A parabolic quantum dot with Dresselhaus coupling

An electron in the continuum plane has H = ½π² + ½r² + 1.25(σ_xπ_x − σ_yπ_y), with π = p, Pauli matrices σ and ħ = m = e = 1. Enclose E, the lowest level with J = L_z − σ_z/2 = 3/2.

Bounds, including intermediate ones, are rounded outwards (lower ones down, upper ones up). Relative gaps and percentages come from the printed numbers.

With n₊ and n₋ circular quanta, L_z = n₊ − n₋ and the energy is 1 + n₊ + n₋. The coupling raises n₊ while turning ↓ to ↑, with the squared element 1.5625(n₊ + 1), and raises n₋ while turning ↑ to ↓, with 1.5625(n₋ + 1). The sector is a chain with energies aᵢ and bonds bᵢ from i to i + 1:
i | n₊, n₋, spin | aᵢ | bᵢ²
0 | 1, 0, ↓ | 2 | 3.125
1 | 2, 0, ↑ | 3 | 1.5625
2 | 2, 1, ↓ | 4 | 4.6875
3 | 3, 1, ↑ | 5 | 3.125
4 | 3, 2, ↓ | 6 | 6.25
5 | 4, 2, ↑ | 7 | 4.6875
6 | 4, 3, ↓ | 8 | 7.8125
7 | 5, 3, ↑ | 9 | 6.25
8 | 5, 4, ↓ | 10 | 9.375
9 | 6, 4, ↑ | 11 | 7.8125

Read as a gauge field, the coupling costs 1.5625, and the diamagnetic inequality gives H ≥ 1 − 1.5625 = −0.5625.

Cutting the chain gives upper bounds. For lower bounds, Cauchy–Schwarz trades each bond b of the tail for shifts −w and −b²/w of its two sites. If the tail then stays above ε, there are at most as many levels below ε as negative pivots dᵢ = aᵢ − ε − bᵢ²/dᵢ₊₁.

Keep 4 sites, with w alternating between 0.79 and 1.1 from b₃ on. Site 4 becomes 6 − 1.1 − 3.125/0.79 ≥ 0.944, and site 5 becomes 7 − 0.79 − 6.25/1.1 ≥ 0.528. Every two sites these rise by 0.022 and 0.58. At ε = 0.395:
  d₃ = 4.605 − 0.79 ≈ 3.815
  d₂ = 3.605 − 4.6875/3.815 ≈ 2.3762975
  d₁ = 2.605 − 1.5625/2.3762975 ≈ 1.947464
  d₀ = 1.605 − 3.125/1.947464 ≈ 0.00035
With no negative pivots, E ≥ 0.395. The plain cut at ε = 0.417 has
  d₃ = 4.583
  d₂ = 3.583 − 4.6875/4.583 ≈ 2.5602
  d₁ = 2.583 − 1.5625/2.5602 ≈ 1.9727
  d₀ = 1.583 − 3.125/1.9727 ≈ −0.0011
With one negative pivot, E ≤ 0.417.

Keep 8 sites, with w alternating between 0.79 and 0.96 from b₇ on. Site 8 becomes 10 − 0.96 − 6.25/0.79 ≥ 1.1286075, and site 9 becomes 11 − 0.79 − 9.375/0.96 ≥ 0.4443750. Every two sites these rise by 0.022 and 0.37. At ε = 0.3985587:
  d₇ = 8.6014413 − 0.79 ≈ 7.81144
  d₆ = 7.6014413 − 7.8125/7.81144 ≈ 6.601306
  d₅ = 6.6014413 − 4.6875/6.601306 ≈ 5.8913545
  d₄ = 5.6014413 − 6.25/5.8913545 ≈ 4.54056472
  d₃ = 4.6014413 − 3.125/4.54056472 ≈ 3.91320092
  d₂ = 3.6014413 − 4.6875/3.91320092 ≈ 2.40357283
  d₁ = 2.6014413 − 1.5625/2.40357283 ≈ 1.951367385
  d₀ = 1.6014413 − 3.125/1.951367385 ≈ 0.00000016
With no negative pivots, E ≥ 0.3985587. The plain cut at ε = 0.3985673 has
  d₇ = 8.6014327
  d₆ = 7.6014327 − 7.8125/8.6014327 ≈ 6.6931537804
  d₅ = 6.6014327 − 4.6875/6.6931537804 ≈ 5.9010902077
  d₄ = 5.6014327 − 6.25/5.9010902077 ≈ 4.542306372
  d₃ = 4.6014327 − 3.125/4.542306372 ≈ 3.913456209
  d₂ = 3.6014327 − 4.6875/3.913456209 ≈ 2.403642371
  d₁ = 2.6014327 − 1.5625/2.403642371 ≈ 1.9513775924
  d₀ = 1.6014327 − 3.125/1.9513775924 ≈ −0.000000058
With one negative pivot, E ≤ 0.3985673.

In exact arithmetic, with gaps relative to the oscillator energy 1:
sites | first w | lower | upper | relative gap | seconds
1 | 1.7 | 0.2 | 2.1 | 1.9 | 0.03
2 | 0.79 | 0.33 | 0.67 | 0.34 | 0.04
3 | 1.3 | 0.38 | 0.49 | 0.11 | 0.04
4 | 0.79 | 0.395 | 0.417 | 0.022 | 0.04
5 | 1.1 | 0.3983 | 0.4026 | 0.0043 | 0.04
6 | 0.79 | 0.39848 | 0.39910 | 6.2e-4 | 0.04
8 | 0.79 | 0.3985587 | 0.3985673 | 8.6e-6 | 0.04
10 | 0.79 | 0.398559576 | 0.398559647 | 7.1e-8 | 0.04

The eigenstate's weights on sites 0 to 7 are about 0.4710, 0.3866, 0.1045, 0.0320, 0.0049, 8.7e-4, 9.4e-5 and 1.2e-5 (uncertified). They give ⟨σ_z⟩ ≈ −0.161. Second-order perturbation theory from site 0 gives 2 − 3.125/1 ≈ −1.125, which is below the best lower bound by 152% of 1.

The lowest level at six values of J:
J | without the coupling | lower | upper
3/2 | 2 | 0.39855 | 0.39856
1/2 | 1 | −0.11494 | −0.11493
−1/2 | 1 | −0.11494 | −0.11493
−3/2 | 2 | 0.39855 | 0.39856
−5/2 | 3 | 1.01835 | 1.01836
−7/2 | 4 | 1.69482 | 1.69483